Two unequal rooms joined by one door

The hard box 0 < x < 12, 0 < y < 4 has a thin hard wall at x = 7, open for 0 < y < 3. Bound the lowest levels of the continuum −∇².

Bounds, including those on the lowest level's shift, are rounded outwards (lower ones down, upper ones up). Gaps, percentages and the shift come from the printed numbers.

Without the wall, the first levels are 5π²/72 = 0.6854 and 13π²/144 = 0.8910. With the door shut, the first is 65π²/784 = 0.818271. At energy E, the mode sin qy with q = mπ/4 has κ = √(q² − E), and with unit value at the wall and zero at both ends, its slope drops there by D = κ(coth 7κ + coth 5κ).

Weinstein's method lowers the levels by relaxing ψ = 0 on the wall to the single condition ∫gψ dy = 0. Take g = 6 on (3, 3.25) and 1 on (3.25, 4), so that G = ∫g sin qy dy = [6 cos(3q) − 5 cos(13q/4) − cos(4q)]/q. At E = 0.739:

m | κ | D | G | G²/D ≤
1 | 0.349499i | −0.48150 | 1.16464 | −2.817
2 | 1.3147 | 2.629 | −1.855 | 1.309
3 | 2.194 | 4.388 | 1.811 | 0.748
4 | 3.0217 | 6.043 | −1.103 | 0.202
5 | 3.8317 | 7.663 | 0.086 | 0.001
6 | 4.6333 | 9.267 | 0.768 | 0.064
7 | 5.430 | 10.86 | −1.095 | 0.111
8 | 6.224 | 12.45 | 0.796 | 0.051
9 | 7.016 | 14.03 | −0.066 | 0.001
10 | 7.807 | 15.61 | −0.715 | 0.033

The later terms add at most 0.275, for a total of at most −0.022. A negative total means that the constraint removes the one level below E, so λ₁ ≥ 0.739. From above, let ψ solve −∇²ψ = Eψ in each room. Across the door it is piecewise linear, with 0 at the ends and 6 at 1.5 and 5 at 2.5. Its transform is F = [5 sin(3q/2) + 9 sin(5q/2) − 10 sin(3q)]/q². At E = 0.75:

m | κ | D | F | F²D ≤
1 | 0.3649i | −0.6428 | 9.505 | −58.07
2 | 1.3105 | 2.621 | 2.907 | 22.15
3 | 2.1913 | 4.383 | −2.2387 | 21.97
4 | 3.020 | 6.040 | 0.405 | 1.00
5 | 3.8303 | 7.661 | 0.111 | 0.10
6 | 4.632 | 9.264 | −0.578 | 3.10
7 | 5.429 | 10.86 | 0.662 | 4.76
9 | 7.015 | 14.03 | −0.400 | 2.25
10 | 7.806 | 15.61 | 0.208 | 0.68
11 | 8.596 | 17.19 | −0.023 | 0.01

The modes that the table skips have F = 0. The later terms add at most 1.21, for a total of at most −0.84. This has the sign of ∫|∇ψ|² − Eψ², so λ₁ ≤ 0.75. With several functions of each kind the sums become matrices, whose negative eigenvalues count the levels. The first row below starts afresh, with a constant g on each piece of wall and a single hat function in each door, and later rows subdivide these, most finely near the wall's tips.

functions g, ψ | λ₁ | λ₂ | λ₃ | λ₄ | λ₁'s gap/shift | time
1, 1 | 0.729 to 0.765 | 0.905 to 0.927 | 1.259 to 1.291 | 1.749 to 1.795 | 47% | 0.1 s
3, 3 | 0.7395 to 0.7471 | 0.9108 to 0.9151 | 1.267 to 1.275 | 1.760 to 1.773 | 10% | 90 ms
6, 7 | 0.7415 to 0.7433 | 0.9119 to 0.9129 | 1.269 to 1.271 | 1.762 to 1.766 | 2.4% | 0.1 s
13, 15 | 0.74218 to 0.74234 | 0.9122 to 0.9124 | 1.269 to 1.270 | 1.763 to 1.764 | 0.21% | 0.1 s

The shift of λ₁ from the shut room is 0.07593 to 0.07610, and the table divides by the first. That is 57% of what removing the wall would give, with 75% of it open.